Lowest level of an octomino with hard, free and attractive walls

A · B C D
E F G H ·

In the union of these 8 unit squares, a particle has the energy ∫|∇ψ|² + ∮αψ², so that ∂ψ/∂n + αψ = 0 on the boundary. Here α = −1 along the right of A; α = 0 (free, or Neumann) along the top of F; and α = ∞ (hard, ψ = 0) on every other wall. Bound the lowest eigenvalue λ, in the continuum, and decide its sign. Where is the coarse lower bound's slack?

Bounds are rounded outwards (lower ones down, upper ones up). Gaps come from the printed numbers.

Along a straight run of squares, the energy per unit probability is at least the lowest level of an interval with the same length and end coefficients.

direction | runs | length | α at the ends | level ≥
along x | A | 1 | −1, ∞ | 0
along x | BCD | 3 | ∞, ∞ | 1.09
along x | EFGH | 4 | ∞, ∞ | 0.61
along y | AE, BG, CH | 2 | ∞, ∞ | 2.46
along y | D | 1 | ∞, ∞ | 9.86
along y | F | 1 | 0, ∞ | 2.46

No square's two runs are cheaper than A's, so slicing gives λ ≥ 2.46.

From above, try a piecewise bilinear ψ with these corner values:

0 0 0 0 0 0
0 6 0 0 0 0
0 0 0 0 0 ·

Summed over A to H, ∫|∇ψ|² = (144 + 0 + 0 + 0 + 144 + 144 + 0 + 0)/6 = 72 and ∫ψ² = (144 + 0 + 0 + 0 + 144 + 144 + 0 + 0)/36 = 12. The integral of ψ² is 12 where α = −1. So λ ≤ 5.

Hersch's method gives each shared edge its own number p, and adds p∫ψ² over that edge to the energy on one side and −p∫ψ² on the other, which changes nothing in total. Each square then separates into intervals with these Robin coefficients at their ends (α at walls), and λ is at least the lowest square's level. The table gives each interval's two coefficients and its ground state, with rounded constants and coordinates measured within the square, and adds up the exact levels, each rounded down.

square | x ends: ground state | y ends: ground state | level ≥
A | (∞, −1): x | (0.5, ∞): sin(1.84(1−y)) | 3.37
B | (∞, 0.6): sin(1.88x) | (−1, ∞): (1−y) | 3.53
C | (−0.6, 2.5): sin(0.493(1−x) + 0.19) | (0.3, ∞): sin(1.74(1−y)) | 0.24 + 3.03 = 3.27
D | (−2.5, ∞): sinh(2.46(1−x)) | (∞, ∞): sin(πy) | −6.08 + 9.86 = 3.78
E | (∞, −0.2): sin(1.43x) | (∞, −0.5): sin(1.17y) | 2.05 + 1.35 = 3.40
F | (0.2, 0.8): cos(0.926x − 0.21) | (∞, 0): sin(πy/2) | 0.85 + 2.46 = 3.31
G | (−0.8, 0.4): cosh(0.908(1−x) + 0.47) | (∞, 1): sin(2.03y) | −0.83 + 4.11 = 3.28
H | (−0.4, ∞): sin(1.26(1−x)) | (∞, −0.3): sin(1.35y) | 1.59 + 1.82 = 3.41

Hence λ ≥ 3.27, set by C. Subdividing tightens this. Each row below uses the optimal p on its grid for the lower bound, and Rayleigh–Ritz with piecewise biquadratic functions for the upper one. The best trial state's kinetic energy is 4.64. Graded parts grow as 1:3:5:… from both ends.

parts per side | numbers p | functions | lower | upper | gap/kinetic energy | time
1 | 8 | 20 | 3.35 | 3.83 | 10% | 9 ms
2 equal | 48 | 104 | 3.43 | 3.73 | 6.5% | 10 ms
4 graded | 224 | 464 | 3.54 | 3.67 | 2.8% | 30 ms
8 graded | 960 | 1952 | 3.594 | 3.648 | 1.2% | 0.1 s
16 graded | 3968 | 8000 | 3.617 | 3.639 | 0.47% | 0.4 s

The attraction is too weak to pull λ below zero, which slicing is the first to prove.

With undivided squares, the best p makes all 8 levels equal, and their Lagrange multipliers act as probabilities. On the best trial state the 8 inequalities have a total slack of 3.639 − 3.35 ≈ 0.29. The shares, uncertified, are:

square | multiplier | trial probability | slack
A | 24.9% | 35.0% | 6.5%
F | 34.5% | 31.9% | 55.4%
E | 16.7% | 22.2% | 1.9%
G | 12.1% | 5.7% | 21.7%
B | 5.1% | 2.2% | 12.1%
C | 3.8% | 1.5% | 1.5%
H | 2.8% | 1.5% | 0.7%
D | 0.1% | <0.1% | 0.2%